Is (μ⁺, μ⁺, K⁻) bound?

With rounded mass ratios and Coulomb forces alone, (μ⁺, μ⁺, K⁻) has masses 1, 1 and 14/3 and charges 1, 1 and −1. In the 3D continuum (ħ = 1),
H = p₁²/2 + p₂²/2 + 3p₃²/28 + 1/r₁₂ − 1/r₁₃ − 1/r₂₃.
E is the bottom of the spectrum at zero total momentum, with no exchange symmetry imposed.

Final and intermediate bounds are rounded outwards (lower ones down, upper ones up), with their coefficients rounded in the safe direction and the limit on ε down. Percentages come from the printed numbers.

1. The threshold. The atom 13 has reduced mass 14/17 and energy −7/17, so binding means E < −7/17 ≈ −0.41176.

2. One exponential. Any state's mean energy bounds E from above. Put r₁₂ = x + y, r₁₃ = x + z, r₂₃ = y + z, with volume r₁₂r₁₃r₂₃ dx dy dz. For the weight exp(−αx − βy − γz), let Π = αβγ. In units of 1/Π³, the overlap (the integral of 1) is 2(α + β + γ)(αβ + αγ + βγ) − 4Π, and the integral of 1/r₁₂ is 2α²β² + (α + β + γ)Π. By parts, ψ = e^(−F) has ⟨p²⟩ = ⟨∇²F⟩/2. Between two exponentials with exponents a, b and a′, b′ at a particle, its p² gives (a + b)(a′ + b′) − (ab′ + a′b)(1 − cos θ), with θ the angle there, and the integral of 1 − cos θ₁ is 4α²(β + γ). Take ψ = exp(−r₁₃/2 − 6r₂₃).
ψ² has (α, β, γ) = (1, 12, 13), Π = 156 and overlap 2·26·181 − 4·156 = 8788. 1/r₁₂ gives 2·12² + 4056 = 4344, 1/r₁₃ gives 2·13² + 4056 = 4394 and 1/r₂₃ gives 2·156² + 4056 = 52728.
Then p₁² gives (1/2)·4394 = 2197, p₂² gives 6·52728 = 316368 and p₃² gives (1/2)·4394 + 6·52728 = 318565. The kinetic energy is (1/2)·2197 + (1/2)·316368 + (3/28)·318565 = 5415605/28 and the net attraction is −4344 + 4394 + 52728 = 52778.
Multiplying the exponents by λ gives ⟨H⟩ ≤ 22.0090λ² − 6.00568λ. At λ ≈ 0.1364, E ≤ −6.00568²/(4·22.0090) ≤ −0.40969. That is 0.50% above −7/17.

3. Two exponentials. Take ψ = φ + χ, with φ = exp(r₁₂ − 10r₁₃ − 4r₂₃) and χ = exp(r₁₂ − 4r₁₃ − 10r₂₃).
φ² has (α, β, γ) = (18, 6, 28), Π = 3024 and overlap 2·52·780 − 4·3024 = 69024. 1/r₁₂ gives 2·108² + 157248 = 180576, 1/r₁₃ gives 2·504² + 157248 = 665280 and 1/r₂₃ gives 2·168² + 157248 = 213696.
Then p₁² gives −180576 + 10·665280 = 6472224, p₂² gives −180576 + 4·213696 = 674208 and p₃² gives 10·665280 + 4·213696 = 7507584. The kinetic energy is (1/2)·6472224 + (1/2)·674208 + (3/28)·7507584 = 4377600 and the net attraction is −180576 + 665280 + 213696 = 698400.
φχ has (α, β, γ) = (12, 12, 28), Π = 4032 and overlap 2·52·816 − 4·4032 = 68736. 1/r₁₂ gives 2·144² + 209664 = 251136, 1/r₁₃ gives 2·336² + 209664 = 435456 and 1/r₂₃ gives 2·336² + 209664 = 435456. The three 1 − cos θ give 23040, 23040 and 75264.
Then p₁² gives 27·68736 + 14·23040 = 2178432, p₂² gives 27·68736 + 14·23040 = 2178432 and p₃² gives 196·68736 − 116·75264 = 4741632. The kinetic energy is (1/2)·2178432 + (1/2)·2178432 + (3/28)·4741632 = 2686464 and the net attraction is −251136 + 435456 + 435456 = 619776.
χ² mirrors φ², so φχ counts with the relative weight (3/4)³ = 27/64. The sums are about 98022 for the norm, 5510950 for the kinetic energy and 959868 for the attraction.
Multiplying the exponents by λ gives ⟨H⟩ ≤ 56.2216λ² − 9.79237λ. At λ ≈ 0.08709, E ≤ −9.79237²/(4·56.2216) ≤ −0.42639.

4. Bazley's lower bound. Dropping 3p₃²/28 leaves the masses 1 and 1 around a fixed centre. Without 1/r₁₂ the ground state is exp(−r₁₃ − r₂₃), at −1/2 − 1/2 = −1, and the next level is 3/8 higher. The bare ground state has ⟨r₁₂⟩ = 35/16, so by Cauchy–Schwarz 1/r₁₂ is at least 1/(35/16) times its projector. That lifts this one state and leaves the next level where it is.
E ≥ −1 + min(1/(35/16), 3/8) = −0.625.

Result: −0.625 ≤ E ≤ −0.42639. The system is bound by at least 0.42639 − 7/17 ≥ 0.01462, or about 3.6% of the atom's binding energy, which step 2's state missed. A large basis gives −0.43124 (uncertified), so the proof finds about 75% of the binding.
Step 3's state has ⟨1/r₁₂⟩ ≤ 0.255, ⟨1/r₁₃⟩ ≈ 0.554 and ⟨1/r₂₃⟩ ≈ 0.554. So it stays below −7/17 while the coefficient of 1/r₁₂ is under 1 + 0.01462/0.255 ≥ 1.057. Its symmetry also makes ⟨H⟩ the same for the inverse masses 1 ± ε, whose threshold is −(1/2)/(17/14 − ε). Since 17/14 − (1/2)/0.42639 > 0.041, those bind for all ε ≤ 0.041.